Frustrating spins 1/2 on a 9-site fragment of the triangular lattice

All 9 sites have spin s = 1/2. H = Σ J Sᵢ·Sⱼ over 14 bonds:
J = 1 on 1–3, 2–3, 2–5, 3–6, 4–5, 4–7, 5–6, 5–8, 7–8, 7–9
J = x on 2–4, 3–5, 5–7, 6–8
As x rises from 0, bound the first point x* at which the ground state's total spin changes.

Bounds are rounded outwards (lower ones down, upper ones up), and the intercepts and slopes of the states' lines are rounded up. Percentages come from the printed bounds.

Write H = A + xB. For x ≤ 0, Lieb–Mattis applies to the sublattices {1,2,4,6,8,9} and {3,5,7}, of spins 6×1/2 = 3 and 3×1/2 = 3/2, so S = 3/2. Let E be the lowest energy with S = 3/2, and F that of the other 4 sectors. Certified diagonalization (<0.1 s) gives, at x = 0:
S | multiplets | energy ≥ | slope ⟨B⟩ ≤
1/2 | 42 | −3.650 | 0.487
3/2 | 48 | −3.900 | 0.775
5/2 | 27 | −2.267 | 0.881
7/2 | 8 | −0.258 | 0.752
9/2 | 1 | 2.499 | 1.001

Split B into solvable pieces, with S(…) summing spins:
  S₅·S(3,7) ≥ −(1/2)×(1 + 1) = −1
  S₂·S₄ ≥ −(1/2)×(1/2 + 1) = −0.75; likewise S₆·S₈
So B ≥ −1 − 2×0.75 = −2.5. By Weyl, F ≥ −3.65 − 2.5x while E's state at x = 0 gives E ≤ −3.899 + 0.775x, so x* ≥ 0.249/3.275 ≥ 0.0760.

E and F are concave, so they lie above their chords and below their states' lines ⟨A⟩ + x⟨B⟩. The spin holds while one of E's lines is under F's chords, and has changed once one of F's lines is under E's chords. A coarse scan first finds the spin changed at x = 1, so start there.
x = 1: E ≥ −3.345 with line −3.377 + 0.034x, and F ≥ −3.825 (S = 1/2) with line −2.089 − 1.735x.
  −3.899 + 0.775x minus F's chord is −0.249 at 0 and 0.701 at 1, so x* ≥ 1×0.249/0.95 ≥ 0.26.
  −2.089 − 1.735x minus E's chord is 1.811 at 0 and −0.479 at 1, so x* ≤ 1×1.811/2.29 ≤ 0.80.
x = 0.5: E ≥ −3.547 with line −3.854 + 0.615x, and F ≥ −3.528 (S = 1/2) with line −3.511 − 0.03x.
  [0, 0.5] is safe: at worst, at 0.5, −3.546 < −3.528.
  −3.854 + 0.615x minus F's chord is −0.0185 at 0.5 and 0.586 at 1, so x* ≥ 0.5 + 0.5×0.0185/0.6045 ≥ 0.515.
  −3.511 − 0.03x minus E's chord is 0.021 at 0.5 and −0.196 at 1, so x* ≤ 0.5 + 0.5×0.021/0.217 ≤ 0.549.
x = 0.56: E ≥ −3.511 with line −3.837 + 0.583x, and F ≥ −3.532 (S = 1/2) with line −3.474 − 0.101x.
  −3.854 + 0.615x minus F's chord is −0.0185 at 0.5 and 0.0224 at 0.56, so x* ≥ 0.5 + 0.06×0.0185/0.0409 ≥ 0.5271.
  −3.474 − 0.101x minus E's chord is 0.0225 at 0.5 and −0.01956 at 0.56, so x* ≤ 0.5 + 0.06×0.0225/0.04206 ≤ 0.5321.
x = 0.53: E ≥ −3.5287 with line −3.8461 + 0.5991x, and F ≥ −3.5286 (S = 1/2) with line −3.4935 − 0.066x.
  −3.8461 + 0.5991x minus F's chord is −0.01855 at 0.5 and 0.000023 at 0.53, so x* ≥ 0.5 + 0.03×0.01855/0.018573 ≥ 0.5299.
  −3.4935 − 0.066x minus E's chord is 0.00022 at 0.53 and −0.01946 at 0.56, so x* ≤ 0.53 + 0.03×0.00022/0.01968 ≤ 0.5304.

So 0.5299 ≤ x* ≤ 0.5304. The width is 0.094% of the lower end, and Weyl's bound reached 14% of that end. To first order in x, S = 1/2 would cross at (−3.65 + 3.9)/(0.775 − 0.487) ≈ 0.868. Classical spins start to cant near 0.382. Further diagonalization finds a ground state with S = 1/2 at x = 0.532, 1, 1.5, 2, 3, 5 and 10.